Temple and Schur bounds for V₄ as a cubane

Sites 1, 2, 3 are V⁴⁺ (s = 1/2); site 4 is V³⁺ (s = 1). H = Σ J Sᵢ·Sⱼ over 6 bonds (model values, cm⁻¹):
J = 110 on 1–3
J = 100 on 1–2
J = 90 on 2–3
J = 80 on 3–4
J = 60 on 1–4, 2–4
Bound E(S), the lowest energy of total spin S, and find the ground state's spin.

Bounds are rounded outwards (lower ones down, upper ones up), and the terms of Schur's sum are rounded up. Errors and differences come from the printed numbers.

With S(…) summing spins, H is H₀ = 100 S₁·S₂ + 60 S(1,2)·S₄ + 80 S(1,2,4)·S₃ plus V = 30 S₁·S₃ + 10 S₂·S₃. If S(1,2) and S(1,2,4) have spins a and b, H₀ has Kambe's levels ε = 20 a(a+1) − 10 b(b+1) + 40 S(S+1) − 165. Piece by piece,
  10 S₃·S(1,2) ≥ −10×(1/2)×(1 + 1) = −10
  20 S₁·S₃ ≥ −20×(1/2)×(1/2 + 1) = −15
Pairs in several pieces get their full J: 20 + 10 = 30 on 1–3. So V ≥ −10 − 15 = −25.

By Weyl, a sector's nth level is at least its nth ε − 25; ρ is this bound for n = 2. Its first Kambe state has ⟨H⟩ = η ≥ E, where each bond of V adds J × projection factors × the dot product of the groups it joins. V's squared elements w to other states follow from 6j symbols, and only nonzero ones are listed. Temple gives E ≥ η − Σw/(ρ − η) if η < ρ. The Schur complement gives E ≥ L if L < ρ and Σ w/(ε − 25 − L) ≤ η − L.

S = 1/2, 3 multiplets: (a, b) = (0, 1) at ε = −155, (1, 1) at −115, (1, 0) at −95.
  η = −155 + 0 + 0 = −155, and ρ = −140.
  To (1, 1) at −115: w = (30 − 10)²×1/8 = 50
  To (1, 0) at −95: w = (30 − 10)²×1/16 = 25
  Temple: E ≥ −155 − 75/15 ≥ −160.00.
  Schur: L = −158.38 works, as 50/18.38 + 25/38.38 ≤ 2.721 + 0.652 = 3.373 ≤ 3.38.

S = 3/2, 3 multiplets: (a, b) = (0, 1) at ε = −35, (1, 2) at −35, (1, 1) at 5.
  η = −35 + 0 + 0 = −35. The lowest ε is degenerate, so Weyl's E ≥ −60 stands.

Diagonalization certifies −157.679 ≤ E(1/2) ≤ −157.678. Errors from that upper end, relative to η − E ≈ −155 + 157.678 = 2.678, with Schur and Ritz keeping the lowest Kambe states exactly:
  Weyl: ≥ −180 (834%)
  Temple: ≥ −160.00 (87%)
  1 state: ≥ −158.38 (26%), ≤ −155 (100%)
  2 states: ≥ −158.46 (29%), ≤ −156.58 (41%)
Schur's bound holds at every size, but need not rise with it.
Second-order perturbation theory, −155 − 50/40 − 25/60 ≈ −156.67, is too high by 38% of η − E.

For other spins Weyl gives E(5/2) ≥ 140 from (1, 2). So S = 1/2 is lowest, by between −60 + 157.678 = 97.678 and −35 + 157.679 = 122.679 cm⁻¹.